Magnetization steps of spins 1 on a closed ladder of 3 rungs with crossed diagonals

All 6 sites have spin s = 1. H = Σ J Sᵢ·Sⱼ over 15 bonds:
J = 3 on 1–4, 2–5, 3–6
J = 1 on 1–2, 1–3, 1–5, 1–6, 2–3, 2–4, 2–6, 3–4, 3–5, 4–5, 4–6, 5–6
Bound the lowest energy E(S) of each total spin. With M the total Sᶻ, which M are provably the ground state's in H − hM?

Bounds on E(S) are rounded outwards (lower ones down, upper ones up). Gaps, steps and percentages come from the printed numbers.

The polarized state has E(6) = 12×1 + 3×3 = 21. A magnon Σ uᵢS⁻ᵢ lowers this by ε if εuᵢ = Σⱼ J sⱼ(uᵢ − uⱼ). Here Σⱼ J sⱼ is 7 on every site, which leads to ε(ε − 6)²(ε − 10)³ = 0. The largest ε is 10 (3-fold). With each spin split into 2s spins 1/2, magnons are bosons whose hard cores and SᶻSᶻ repulsion (J > 0) only raise the energy, so E(6 − k) ≥ 21 − 10k, and ε is the saturation field. A mode with this ε has u = 1 on {1} and −1 on {4}, and 0 elsewhere.

For S = 3, split H − 5M into solvable pieces, whose minima add up to a lower bound. S(A) sums the spins on the sites A, and a ⊗ b → c gives the sizes of two spins and of their sum. M′ is a piece's own M:
  S₁·S₄ − M′ is least at 1 ⊗ 1 → 0: −2 − 1×0 = −2; likewise S₂·S₅ and S₃·S₆
  0.5 S(1,2,4,5)² − 2M′ is least at spin 1: 0.5×2 − 2×1 = −1; likewise S(1,3,4,6)² and S(2,3,5,6)²
Bonds in several pieces get their full J: 3×1 = 3 on 1–4 (and bonds equivalent by symmetry). The pieces' fields total 2×2 + 1 = 5 on every site. Subtract the squares' s(s+1) terms, 12. The sum is −3×2 − 3×1 − 12 = −21, so at M = S, E(S) ≥ −21 + 5S.

A moment bound minimizes ⟨H⟩ requiring only ⟨O†O⟩ ≥ 0 for spin polynomials O of a given degree (at degree 3, scalars and vectors on connected sites), and that S² acts as S(S+1) in the moments used. From degree 2 it also uses two facts about a sector's lowest state: ⟨[H, Sᵢ·Sⱼ×Sₖ]⟩ = 0, and ⟨[O, [H, O]]⟩ ≥ 0 for O = Σ c Sᵢ·Sⱼ. At S = 3 the sizes are 2 (<0.1 s), 11 (<0.1 s) and 34 (0.2 s) moments. Certified bounds on E(S), with the pieces retuned for each S:
S | multiplets | magnons ≥ | pieces ≥ | degree 1 ≥ | degree 2 ≥ | degree 3 ≥ | trial ≤
5 | 5 | 11.000 | 11.000 | 6.999 | 10.333 | 10.999 | 11.000
4 | 15 | 1.000 | 2.000 | −1.334 | 1.333 | 1.999 | 2.001
3 | 29 | −9.000 | −6.000 | −8.001 | −6.001 | −6.001 | −5.999
2 | 40 | −19.000 | −11.000 | −13.001 | −11.667 | −11.001 | −10.999
1 | 36 | −29.000 | −15.000 | −16.334 | −15.658 | −15.001 | −14.999
0 | 15 | −39.000 | −18.000 | −18.001 | −18.001 | −18.001 | −17.999

Relative to the spectrum's width, about 21 + 17.999 = 38.999, the worst gaps to the trial energies are 54% for magnons (at S = 0), mere rounding for pieces, 10% for degree 1 (at S = 5), 1.7% for degree 2 (at S = 2) and mere rounding for degree 3.

M = S is lowest wherever its trial energy − hS is below the lower bound − hS′ of every other spin S′. That proves these steps below saturation:
  M = 0 between h = 0 and −15 + 17.999 = 2.999
  M = 1 between h = −14.999 + 18 = 3.001 and −11 + 14.999 = 3.999
  M = 2 between h = −10.999 + 15 = 4.001 and −6 + 10.999 = 4.999
  M = 3 between h = −5.999 + 11 = 5.001 and 2 + 5.999 = 7.999
  M = 4 between h = 2.001 + 6 = 8.001 and 11 − 2.001 = 8.999
  M = 5 between h = 11 − 2 = 9 and 21 − 11 = 10
The widest of these, at M = 0, spans 30% of the saturation field.